Bounds on the spin states of a dimer of face-sharing t₂g ions with two electrons

The cluster has six orbitals and two electrons, with model parameters in eV:
- ion A: orbitals a, e and e′ at ε = 0, with a raised by 1; U = 2, J = 0.3
- ion B: orbitals a, e and e′ at ε = −1, with a raised by 1; U = 2, J = 0.3
Each atom has Σ εᵢnᵢ + U Σ nᵢ↑nᵢ↓, plus Kanamori's (U − 5J/2)nᵢnⱼ − 2J Sᵢ·Sⱼ + J(c†ᵢ↑c†ᵢ↓cⱼ↓cⱼ↑ + h.c.) for each pair of its orbitals. The hopping −t Σσ (c†ᵢσ cⱼσ + h.c.) has t = 0.8 for A(a)–B(a); t = −0.2 for A(e)–B(e) and A(e′)–B(e′).

E(S) is this finite model's lowest energy with total spin S, measured from −1 eV, the rounded minimum without hopping. Which spin is lowest, and how much of the Hilbert space does a proof need?

Bounds are rounded outwards (lower ones down, upper ones up, after a tiny safety margin that can shift even round values). Unless stated otherwise, differences and percentages come from the printed numbers, and those marked ≤ are rounded up.

Write n(s) for an atom with n electrons and spin s. The atomic multiplets used below are
- A: 0(0) at 0; 1(1/2) at 0; 2(1) at 1.1; 2(0) at 1.7
- B: 0(0) at 0; 1(1/2) at −1; 2(1) at −0.9; 2(0) at −0.3

Sort the states of spin S into classes by the multiplet on each atom. If a state's parts have lengths xₖ, then ⟨H⟩ ≥ Σ fₖxₖ² − 2Σ τₖₗxₖxₗ, where fₖ is class k's atomic energy and τₖₗ, for l < k, is the norm of the hopping between two classes. So this comparison matrix's lowest eigenvalue bounds E(S) from below. H also conserves the parity of the electron count in each of {A(a), B(a)}, {A(e), B(e)} and {A(e′), B(e′)}, so each parity sector can have its own matrix, and E(S) is at least the least of their bounds. Numerically a lowest state lies in (even, odd, odd) for S = 0 and 1. There the matrix has three classes for S = 0 and three classes for S = 1.

class | A B | f | τ to earlier rows, S = 0 | τ to earlier rows, S = 1 | x² at the bound, S = 1 | true weight
1 | 1(1/2) 1(1/2) | 0 | – | – | 0.610 | 0.610
2 | 0(0) 2(1) | 0.1 | no such state | 0.283 to 1 | 0.381 | 0.381
3 | 0(0) 2(0) | 0.7 | 0.283 to 1 | no such state | – | –
4 | 2(1) 0(0) | 2.1 | no such state | 0.283 to 1 | 0.009 | 0.009
5 | 2(0) 0(0) | 2.7 | 0.283 to 1 | no such state | – | –

With their entries unrounded, the matrices' lowest eigenvalues are at least −0.1253 and −0.2577. Next, keep all states below a cut in f. Alone they give an upper bound. Keeping their coupling to the rest, whose own block is replaced by floors from its comparison matrix, gives a lower bound. For S = 1 the cuts keep 5 and 13 of 15 states. The last row is a verified diagonalization, and the others took 0.08 s in all.

method | E(0) | E(1)
classes by charge alone | ≥ −1.066 | ≥ −0.904
classes by multiplet | ≥ −0.203 | ≥ −0.258
classes by multiplet and parity | ≥ −0.203 | ≥ −0.258
cut at 1 eV | [−0.203, −0.099] | [−0.258, −0.237]
cut at 3 eV | [−0.126, −0.125] | [−0.258, −0.257]
all states | [−0.1253, −0.1252] | [−0.2577, −0.2576]

For S = 1 the multiplet bound in the sector shown is tight to 10⁻⁶ eV before rounding. The ground state is a triplet, and the singlet is 132.3 to 132.5 meV higher. Given its upper bound, the rows down to classes by multiplet already exclude the other spin shown.

With every hopping scaled, the bound by multiplet and parity and a numerical eigenvector give these brackets.

factor | E(0) | E(1) | width/|E(1)|
0.25 | [−0.0144, −0.0088] | [−0.03846, −0.03845] | ≤0.03%
0.5 | [−0.056, −0.034] | [−0.10611, −0.10610] | ≤0.01%
1.5 | [−0.422, −0.250] | [−0.41858, −0.41857] | ≤0.01%
2 | [−0.777, −0.500] | [−0.72364, −0.72363] | ≤0.01%